Second-order bounds on the kinetic energy of H₂BNC

H₂BNC is planar (yz), with B–N–C in that order along the twofold axis z. It has B–H = 1.20 Å, B–N = 1.43 Å, N–C = 1.18 Å and ∠HBN = 119°. Ĥ is the Coulomb Hamiltonian of 8 electrons (12 more are frozen) in 9 orbitals: 1b₂² 1b₁² 7a₁² 2b₂² of Hartree–Fock (RHF) in cc-pVDZ, and the lowest 5 of the 7 virtual combinations closest to the STO-3G space. Its rounded integrals define a finite-basis problem, not the continuum one. Energies are in Eh, with totals counted from E(RHF) = −118.157 Eh. The Fock levels are 1b₂ −0.584, 1b₁ −0.530 (69% on N), 7a₁ −0.493 (92% on C), 2b₂ −0.463 (33% on N), 2b₁ 0.136 (68% on B), 3b₂ 0.274 (66% on C), 3b₁ 0.359 (44% on C), 8a₁ 0.574 (53% on B) and 9a₁ 0.623 (56% on B). Percentages are uncertified weights of orbitals on sets of like atoms and, below, of vectors in excitations i → a of the RHF determinant (only the largest are listed).

ψ is the lowest of 1386 ¹A₁ states (in C₂v), and A is the kinetic energy, ½Σp² over the 8 active electrons (in Eh). Operators are projected on these states. Enclose ⟨A⟩ in ψ with a width quadratic in the error of the trial states φ: configuration interaction truncated by excitation rank. A sharp floor under the second level may be used. Bounds are rounded outwards. Widths are taken from the printed bounds; other table entries, intermediate steps and diagnostics use unrounded values.

As exceptions, shares of the width and ratios quoted in the text come from the printed numbers. The bound s on the sine of φ's angle to ψ is rounded up.

The one-electron matrix of A has the rounded eigenvalues 0.71, 1.01, 1.31, 1.44, 1.47, 1.9, 2.3, 2.53, 3.06. Filling the unrounded ones from either end with 4 pairs gives A₋ = 8.9 ≤ A ≤ A₊ = 19.6. The second ¹A₁ level (60% 1b₁ → 2b₁), rounded down, is β = 0.279. A verified Cholesky factorization of Ĥ − β plus a rank-one term proves that only ψ lies below it (this step needs the whole matrix, and is not timed below). Let E and a be the means in φ, r = (Ĥ − E)φ, σ = ‖r‖ and f = (A − a)φ. By Temple and Eckart, the sine of φ's angle to ψ is at most s = σ/√(σ² + (β − E)²).

For x ⊥ φ, subtracting [Ĥ, |x⟩⟨φ| − |φ⟩⟨x|] from A leaves ⟨A⟩ unchanged since ψ is an eigenstate (the hypervirial theorem). In φ, the mean becomes a′ = a − 2⟨r, x⟩ and the spread ρ = ‖f − Kx‖, where K is Ĥ − E projected off φ. Splitting ψ along and across φ then puts ⟨A⟩ between a′ ∓ 2sρ + s²(A∓ − a′ ∓ 2σ‖x‖), and solving Kx ≈ f removes the term linear in s.

CISDTQ5 has E = −0.0670 and σ = 0.004745, so s = 0.004745/√(0.004745² + 0.3460²) ≈ 0.0138. It has a = 10.04122, ‖f‖ = 0.8459 and ⟨r, f⟩ = 2.31×10⁻⁶. On f, K has mean 0.91900 and root mean square 0.99393, so the best multiple is x = (0.91900/0.99393²) f = 0.930 f, with ρ = 0.8459×√(1 − (0.91900/0.99393)²) ≈ 0.322. With x minimizing ρ among m vectors f, Kf, …:
m | ms | ρ | ‖x‖ | a′ | 2sρ | lower | upper
0 | – | 0.846 | 0 | 10.04122 | 0.0232 | 10.017 | 10.067
1 | 8 | 0.322 | 0.787 | 10.04121 | 0.00884 | 10.032 | 10.052
2 | 19 | 0.150 | 1.02 | 10.04133 | 0.00411 | 10.037 | 10.048
4 | 34 | 0.0620 | 1.13 | 10.04123 | 0.00170 | 10.0393 | 10.0448
8 | 49 | 0.0119 | 1.17 | 10.04124 | 0.000326 | 10.0406 | 10.0434
16 | 73 | 0.000295 | 1.18 | 10.04124 | 8.10×10⁻⁶ | 10.0410 | 10.0431

At m = 16 the bounds are 10.04124 − 8.10×10⁻⁶ − 0.000188×(1.14 + 0.011) and 10.04124 + 8.10×10⁻⁶ + 0.000188×(9.56 + 0.011). The two terms in ρ are then 0.77% of the width, against 93% at m = 0. The last x is 42% 1b₁ → 3b₁, 26% 1b₁ → 2b₁ and 8.5% 1b₂ → 3b₂, and its largest contributions to a′ − a are 2.3×10⁻⁶ (1b₂ 1b₁² 7a₁² 2b₂ → 3b₂² 3b₁² 8a₁ 9a₁), 1.8×10⁻⁶ (1b₂ 1b₁² 7a₁² 2b₂ → 2b₁ 3b₂² 3b₁ 8a₁ 9a₁) and −1.6×10⁻⁶ (1b₂² 1b₁² 2b₂² → 3b₂² 3b₁² 8a₁ 9a₁).

Diagonalization gives 10.041247, from which these errors are counted. Each row uses the first m within 15% of its best width (before clipping to A's range), and the last column divides its width by 0.0674, the distance from RHF's 9.9738 to the uncertified true 10.0412 (A₋ or A₊ marks a bound no better than that):
φ | dimension | σ | s | error of a | of the last a′ | width at m = 0 | m used | lower | upper | relative width
RHF | 1 | 0.291 | 0.723 | −0.067 | −0.12 | 7.4 | 1 | A₋ | 15.9 | 100
CISD | 68 | 0.0946 | 0.267 | −0.028 | −0.0056 | 1.7 | 4 | 9.90 | 10.77 | 13
CISDT | 280 | 0.0548 | 0.158 | −0.0024 | −0.0023 | 0.81 | 8 | 10.00 | 10.29 | 4.3
CISDTQ | 726 | 0.0112 | 0.0323 | −0.00042 | −6.7×10⁻⁵ | 0.13 | 8 | 10.039 | 10.052 | 0.19
CISDTQ5 | 1128 | 0.00474 | 0.0138 | −2.8×10⁻⁵ | −1.0×10⁻⁵ | 0.050 | 16 | 10.0410 | 10.0431 | 0.031
CISDTQ56 | 1339 | 0.000606 | 0.00176 | −1.2×10⁻⁶ | −1.5×10⁻⁷ | 0.0061 | 16 | 10.041242 | 10.041278 | 0.00053

From CISD to CISDTQ56, s falls 150-fold, the plain width 280-fold and the corrected one 24000-fold. The RHF value, 9.9738389, is first excluded by CISDT, and CISDTQ56 proves that correlation in this space raises ⟨A⟩ by 0.067403 to 0.067440 Eh. Of the uncertified shift, 0.0674, changes of occupation (chiefly 1b₁ −0.041, 7a₁ −0.022, 2b₂ −0.030, 3b₂ +0.052 and 3b₁ +0.033) supply 0.0921. The other −0.0247 is off-diagonal, A_pq times the density matrix, with its largest terms from 1b₁–3b₁ (2×0.498×(−0.0248) ≈ −0.025), 1b₂–2b₂ (2×0.344×(−0.0189) ≈ −0.013) and 2b₁–3b₁ (2×0.276×0.0233 ≈ 0.013).

Changing B–N from 1.43 Å, with new orbitals, CISDTQ56 gives:
B–N | RHF | range | s | m | ρ | a′ | lower | upper
1.70 Å | 9.89 | [8.86, 18.37] | 0.0016 | 16 | 0.00021 | 9.958145 | 9.958141 | 9.958168
1.90 Å | 9.834 | [8.82, 17.69] | 0.0018 | 16 | 0.00021 | 9.899868 | 9.899864 | 9.899894

So ⟨A⟩ falls at each step from 1.43 Å to 1.90 Å.